Ground-state phase diagram of the Ising model on the triangles-in-kagome lattice

The infinite triangles-in-kagome lattice has sites (2,0), (0,2), (2,2) of type A and (−1,−1), (2,−1), (1,1), (2,1), (−1,2), (1,2) of type B, repeated with periods (4,0) and (0,4), with metric R² = x² + xy + y². Each site has a spin σ = ±1, and H = Σ J σᵢσⱼ, counting each pair once, with couplings labelled by symmetry class.

class | R² | example | pairs per site
1 | 1 | (2,0) to (1,1), A–B | 4/3
1′ | 1 | (1,1) to (2,1), B–B | 2/3
2′ | 3 | (2,−1) to (1,1), B–B | 2/3

Bound the ground-state energy per site, E₀, for all real J₁, J₁′ and J₂′.

With spatial averages C = ⟨σᵢσⱼ⟩, the energy per site is E = (4/3)J₁C₁ + (2/3)J₁′C₁′ + (2/3)J₂′C₂′. An inequality that holds in every state of a small cluster can be averaged over all the cluster's symmetry images. That makes it a linear constraint on these moments in any configuration, periodic or not. Below, a, b, c, … are the values on a cluster's sites, in order, and brackets give the classes of their pairs.

On the triangle a (2,−1), b (2,0), c (1,1) [ab, bc in class 1; ac in 2′], ⟨(a−b+c)²⟩ = 3 − 4C₁ + 2C₂′ ≥ 1, as the sum is odd, so L₁ = 1 − 2C₁ + C₂′ ≥ 0.
On the equilateral triangle a (2,0), b (1,1), c (2,1) [ab, ac in 1; bc in 1′], (b+c−a)² ≥ 1 gives L₂ = 1 − 2C₁ + C₁′ ≥ 0.
On (1,1), (2,1), (1,2) [all pairs in class 1′], (a+b+c)² ≥ 1 gives L₃ = 1 + 3C₁′ ≥ 0.
On the sites of L₁, (a+b+c)² ≥ 1 gives L₄ = 1 + 2C₁ + C₂′ ≥ 0.
On the sites of L₂, (a+b+c)² ≥ 1 gives L₅ = 1 + 2C₁ + C₁′ ≥ 0.

These, with the obvious 1 − C₁′ ≥ 0 and 1 − C₂′ ≥ 0, enclose a polytope with 8 vertices. As E is linear, its least value at a vertex bounds E₀ from below.

vertex | k with Lₖ = 0 | C₁ | C₁′ | C₂′ | E
I | 1, 2 | 1 | 1 | 1 | (4J₁ + 2J₁′ + 2J₂′)/3
II | 1, 2, 3 | 1/3 | −1/3 | −1/3 | (4J₁ − 2J₁′ − 2J₂′)/9
III | 1, 4 | 0 | 1 | −1 | (2J₁′ − 2J₂′)/3
IV | 3, 4, 5 | −1/3 | −1/3 | −1/3 | (−4J₁ − 2J₁′ − 2J₂′)/9
V | 4, 5 | −1 | 1 | 1 | (2J₁′ + 2J₂′ − 4J₁)/3
VI | 2, 3 | 1/3 | −1/3 | 1 | (4J₁ − 2J₁′ + 6J₂′)/9
VII | 1, 3, 4 | 0 | −1/3 | −1 | (−2J₁′ − 6J₂′)/9
VIII | 3, 5 | −1/3 | −1/3 | 1 | (6J₂′ − 4J₁ − 2J₁′)/9

Periodic structures realize these:
I: σ = +1 everywhere.
II: σ = +1 only at (1,2), (3,2), with periods (4,0), (0,4) (9-site cell).
III: σ = +1 only at (2,0), (3,2), (2,3), (3,3), with periods (4,0), (0,4) (9-site cell).
IV: σ = +1 only where x ≡ 1 mod 2 (9-site cell).
V: σ = −1 on type A and σ = +1 on type B.
VI: σ = +1 only at (1,−2), (2,−1), (3,−1), (2,0), (1,1), (2,1), (3,2), with periods (4,0), (−4,8) (18-site cell).
VII: σ = −1 only at (2,−1), (3,−1), (1,2), (2,2), (3,2), (1,5), (2,5), with periods (4,0), (−4,8) (18-site cell).
VIII: σ = −1 only where 2x + y ≡ 0, 2, 3, 5 mod 8 (18-site cell).

As all 8 are realized, the bound is always exact. A realized vertex is a ground state wherever no adjacent vertex (in brackets) is lower, for example:
II: J₁ + J₁′ + J₂′ ≥ 0 (I), J₂′ ≥ 0 (VI), J₁ + J₂′ ≤ 0 (VII).
III: J₁ + J₂′ ≥ 0 (I), J₂′ ≥ J₁ (V), J₁′ ≤ 0 (VII).
IV: J₁′ + J₂′ ≥ J₁ (V), J₁ ≥ J₂′ (VII), J₂′ ≥ 0 (VIII).
V: J₁ ≥ 0 (I), J₁ ≥ J₂′ (III), J₁ ≥ J₁′ + J₂′ (IV), J₁ ≥ J₁′ (VIII).
VI: J₁ + J₁′ ≥ 0 (I), J₂′ ≤ 0 (II), J₁ ≤ 0 (VIII).
VII: J₁ + J₂′ ≥ 0 (II), J₁′ ≥ 0 (III), J₂′ ≥ J₁ (IV).
VIII: J₂′ ≤ 0 (IV), J₁′ ≥ J₁ (V), J₁ ≥ 0 (VI).

The last table starts from the box in which each moment has its own range, and admits the Lₖ by cluster size. It counts the region's vertices and those that a structure realizes. The searches whose results were kept took 0.4 s.

inequalities | vertices | realized | relative volume
none | 8 | 2 | 3.52
up to 3 sites | 8 | 8 | 1.00